Torsional levels of 3-methyl-1-butene

Let φ be the H–C–C–C dihedral angle of 3-methyl-1-butene (SMILES C=CC(C)C). In cm⁻¹, on 2π-periodic functions,

H = −(d/dφ)F(d/dφ) + V, F = 1.74 + 0.01 cos φ − 0.13 cos 2φ,
V = 506 − 91 cos φ − 67 cos 2φ − 391 cos 3φ + 22 cos 4φ + 21 cos 5φ.

V was fitted to MP2/def2-TZVP energies along a relaxed scan (rms error 10 cm⁻¹), and F to the inverse reduced moment of inertia; the rounded numbers define H. Let E₀ < E₁ < … be the levels whose states are even in φ. Bound the ground level E₀ and the spacings above it, and find what they prove about the shape of 3-methyl-1-butene. All claims are about this model, not about experiment.

Bounds, including derived ones, the tabulated min U and any figure marked "at least", are rounded outwards (lower ones down, upper ones up). Percentages come from the printed numbers.

Between 0° and 180°, V peaks at 65° (901.8) and 180° (922.0). The well at 0° has V = 0.000 and V″ = 3001.00, so its harmonic quantum is √(2·1.62000·3001.00) = 98.606 and its harmonic ground level 49.303. The well at 120° has V = 172.433 and V″ = 3773.29, so its harmonic quantum is √(2·1.79860·3773.29) = 116.504 and its harmonic ground level 230.685.

For any S(φ), Barta's inequality with exp S gives E₀ ≥ min U, where U = V − (FS′)′ − FS′². A cosine series S makes U a polynomial in cos φ, whose minimum is checked by Sturm's theorem.

S = 10 cos φ gives U ≈ 415.8 − 73.2 cos φ + 26.6 cos 2φ − 392.7 cos 3φ + 18.8 cos 4φ + 21.0 cos 5φ, with the minima 16.2 at 0° and 24.2 at 118°.

S = 14.87 cos φ + 3.83 cos 2φ gives a U with the minima 48.776 at 8° and 48.999 at 112°.

S = 13.654801 cos φ + 5.5440219 cos 2φ − 0.6211415 cos 3φ gives a U with the minima 48.989775 at 5°, 48.989775 at 17° and 102 at 108°.

cosines in S | best min U found | distance to the upper bound 48.989833, relative to the zero-point energy 49.0 | time
1 | 16.2 | 67% | 60 ms
2 | 48.77 | 0.45% | 100 ms
3 | 48.989774 | 0.00012% | 200 ms

Excited levels need another argument. Keep cos mφ for m ≤ M. Within the omitted waves H ≥ 1.6m², and only the first 5 of them couple back, so a finite matrix bounds every level from below. That floor passes E₁ only from m ≈ √(229.4/1.6) = 12.0. The upper ends are Ritz values, and the results after this table use M = 32. Rows that would repeat the one above are left out.

M | E₀ | E₁ | time
4 | [−87, 119] | [−22, 298] | 7 ms
8 | [−6, 58] | [72, 242] | 9 ms
12 | [46.9, 49.7] | [142, 230] | 10 ms
16 | [48.965, 49.010] | [229.308, 229.383] | 10 ms
20 | [48.98964, 48.99007] | [229.3599, 229.3617] | 20 ms
24 | [48.989831, 48.989834] | [229.360924, 229.360931] | 20 ms
28 | [48.989832, 48.989833] | [229.360927, 229.360928] | 30 ms

In this table Barta's bound with 3 cosines is passed at M = 24. The lowest harmonic level, 49.303, is too high by at least 0.31.

With E₁ in [229.360927, 229.360928], the spacing E₁ − E₀ is 180.37 to 180.38. The same truncation works in the other sector, where the bounds are subtracted before rounding. Among sin mφ, the lowest level is 96.790 to 96.791 above E₀. E₀ is about 852.8 below the lowest peak, at 65°.

Which levels belong to the well at 120°? A Ritz vector's residual, over the certified distance to the neighbouring levels, bounds the error in any probability (Davis–Kahan), here by 4×10⁻⁵. The weights from 65° to 180°, with its symmetric images, are:

level | energy | weight
E₀ | [48.989832, 48.989833] | ≤ 0.001
E₁ | [229.360927, 229.360928] | ≥ 0.999

So E₁ is the first of these levels to lie mostly in that range, and it is below the well's rim, 901.8. That conformer of 3-methyl-1-butene is 180.37 to 180.38 cm⁻¹ above the ground level. Against the well at 0°, the minima alone would say 172.43, and the harmonic levels 181.38.

Gaps and ratios use the printed bounds unless stated. Intermediate decimals and uncertified values are each rounded from full precision.